The Neumann gap of a polyomino of 26 squares

· · · A B C · ·
· D E F G · · ·
· H I J K · · ·
· L M N O P Q R
S T U V · W X ·
· · · · · Y Z ·

With ∂ψ/∂n = 0 on the boundary of these 26 unit squares, the continuum −∇² has λ₁ = 0. Bound λ₂. Refine the bounds with high-order elements.

Bounds are rounded outwards (lower ones down, upper ones up). Widths come from the printed bounds.

Let m be the mean of ψ on a square. Over adjacent pairs, Σ(m − m′)² ≤ ∫|∇ψ|², and the variance within the squares is at most ∫|∇ψ|²/π². Adding the variances between and within them gives 1/λ₂ ≤ 1/a + 1/π², where a is the gap of the squares' graph Laplacian.

Dropping BG, DH, EI, GK, HL, IM, KO, TU, UV, WX and YZ leaves a tree. Join every pair of squares by its path. By Cauchy–Schwarz, 26/a is at most the largest total length of the paths through one link.

link | smaller side | sizes | each side's summed distances to it | total length
JN | ABCDEFGHIJK | 11, 15 | 21, 39 | 11×15 + 15×21 + 11×39 = 909
NO | OPQRWXYZ | 8, 18 | 18, 45 | 8×18 + 18×18 + 8×45 = 828
OP | PQRWXYZ | 7, 19 | 11, 63 | 7×19 + 19×11 + 7×63 = 783
FJ | ABCDEFG | 7, 19 | 10, 58 | 7×19 + 19×10 + 7×58 = 729
MN | LMSTU | 5, 21 | 7, 59 | 5×21 + 21×7 + 5×59 = 547
PQ | QRXZ | 4, 22 | 4, 85 | 4×22 + 22×4 + 4×85 = 516
AF | ABC | 3, 23 | 3, 81 | 3×23 + 23×3 + 3×81 = 381
LM | LST | 3, 23 | 3, 81 | 3×23 + 23×3 + 3×81 = 381
QX | XZ | 2, 24 | 1, 108 | 2×24 + 24×1 + 2×108 = 288
AB | BC | 2, 24 | 1, 104 | 2×24 + 24×1 + 2×104 = 280
LT | ST | 2, 24 | 1, 104 | 2×24 + 24×1 + 2×104 = 280
PW | WY | 2, 24 | 1, 90 | 2×24 + 24×1 + 2×90 = 252
EF | DE | 2, 24 | 1, 84 | 2×24 + 24×1 + 2×84 = 240
IJ | HI | 2, 24 | 1, 72 | 2×24 + 24×1 + 2×72 = 216
XZ | Z | 1, 25 | 0, 132 | 25 + 132 = 157
BC | C | 1, 25 | 0, 128 | 25 + 128 = 153
ST | S | 1, 25 | 0, 128 | 25 + 128 = 153
WY | Y | 1, 25 | 0, 114 | 25 + 114 = 139
QR | R | 1, 25 | 0, 110 | 25 + 110 = 135
DE | D | 1, 25 | 0, 108 | 25 + 108 = 133
HI | H | 1, 25 | 0, 96 | 25 + 96 = 121
FG | G | 1, 25 | 0, 86 | 25 + 86 = 111
MU | U | 1, 25 | 0, 86 | 25 + 86 = 111
JK | K | 1, 25 | 0, 74 | 25 + 74 = 99
NV | V | 1, 25 | 0, 70 | 25 + 70 = 95

So a ≥ 26/909 and λ₂ ≥ 0.0285. The full Laplacian has the diagonal (2, 3, 1, 2, 3, 4, 3, 3, 4, 4, 3, 3, 4, 4, 3, 3, 3, 1, 1, 3, 3, 2, 3, 3, 2, 2). With 0.087 taken off it, the pivots are 1.91, 2.39, 0.495, 1.91, 2.39, 2.76, 1.43, 2.25, 2.68, 2.74, 1.42, 2.27, 2.61, 2.56, 1.19, 2.07, 2.43, 0.502, 0.913, 0.969, −0.352, 16.5, 2.47, 1.60, 1.35, 0.00063. Only U's is negative, so a > 0.087 and λ₂ ≥ 0.0862. From above, try a bilinear ψ with these corner values:

  ·   ·   ·  −7  −8  −8  −8   ·   ·
  ·  −9  −8  −7  −7  −7  −8   ·   ·
  ·  −9  −8  −7  −5  −4   ·   ·   ·
  ·  −9  −8  −6  −2   4  15  19  20
−10  −9  −8  −6  −2  10  16  19  20
−10  −9  −8  −6  −5  18  19  19   ·
  ·   ·   ·   ·   ·  20  20  20   ·

Summed from A to Z, ∫|∇ψ|² = (4 + 6 + 4 + 6 + 6 + 16 + 40 + 6 + 16 + 82 + 280 + 6 + 24 + 96 + 576 + 532 + 76 + 6 + 6 + 6 + 24 + 60 + 280 + 36 + 16 + 6)/6 = 1108/3, ∫ψ² = (1894 + 2028 + 2164 + 2604 + 2028 + 1528 + 1210 + 2604 + 1900 + 940 + 244 + 2604 + 1776 + 624 + 504 + 4816 + 10750 + 13692 + 3252 + 2604 + 1776 + 840 + 9064 + 12006 + 13348 + 13692)/36 = 27623/9 and ∫ψ = 3/4. Without its mean, ψ gives λ₂ ≤ 0.121. On triangles of diameter h, Crouzeix–Raviart elements with Liu's correction, and conforming linear ones, give these lower and upper bounds:

h | edges | lower | upper | width/upper | time
1 | 172 | 0.095 | 0.123 | 23% | 10 ms
1/2 | 656 | 0.102 | 0.114 | 11% | 30 ms
1/4 | 2560 | 0.1059 | 0.1103 | 4.0% | 60 ms
1/8 | 10112 | 0.1072 | 0.1090 | 1.7% | 0.7 s (also bounding λ₃ to λ₆)

The finest mesh also proves λ₃ ≥ ρ = 0.282. For a normalized trial state u of energy Λ < ρ and a field σ with div σ = −Λu and σ·n = 0 on the walls, let η² = ∫|σ − ∇u|². Lehmann–Goerisch gives 1/λ₂ ≤ 1/Λ + ρη²/(Λ²(ρ − Λ)).

degree | triangles | η² | lower | upper Λ | width/upper | time
2 | 104 | 0.0035 | 0.1050 | 0.11053 | 5.0% | 30 ms
3 | 272, graded | 4.4×10⁻⁵ | 0.108037 | 0.108109 | 0.067% | 60 ms
4 | 440, graded | 1.2×10⁻⁶ | 0.1080756 | 0.1080776 | 0.0019% | 0.1 s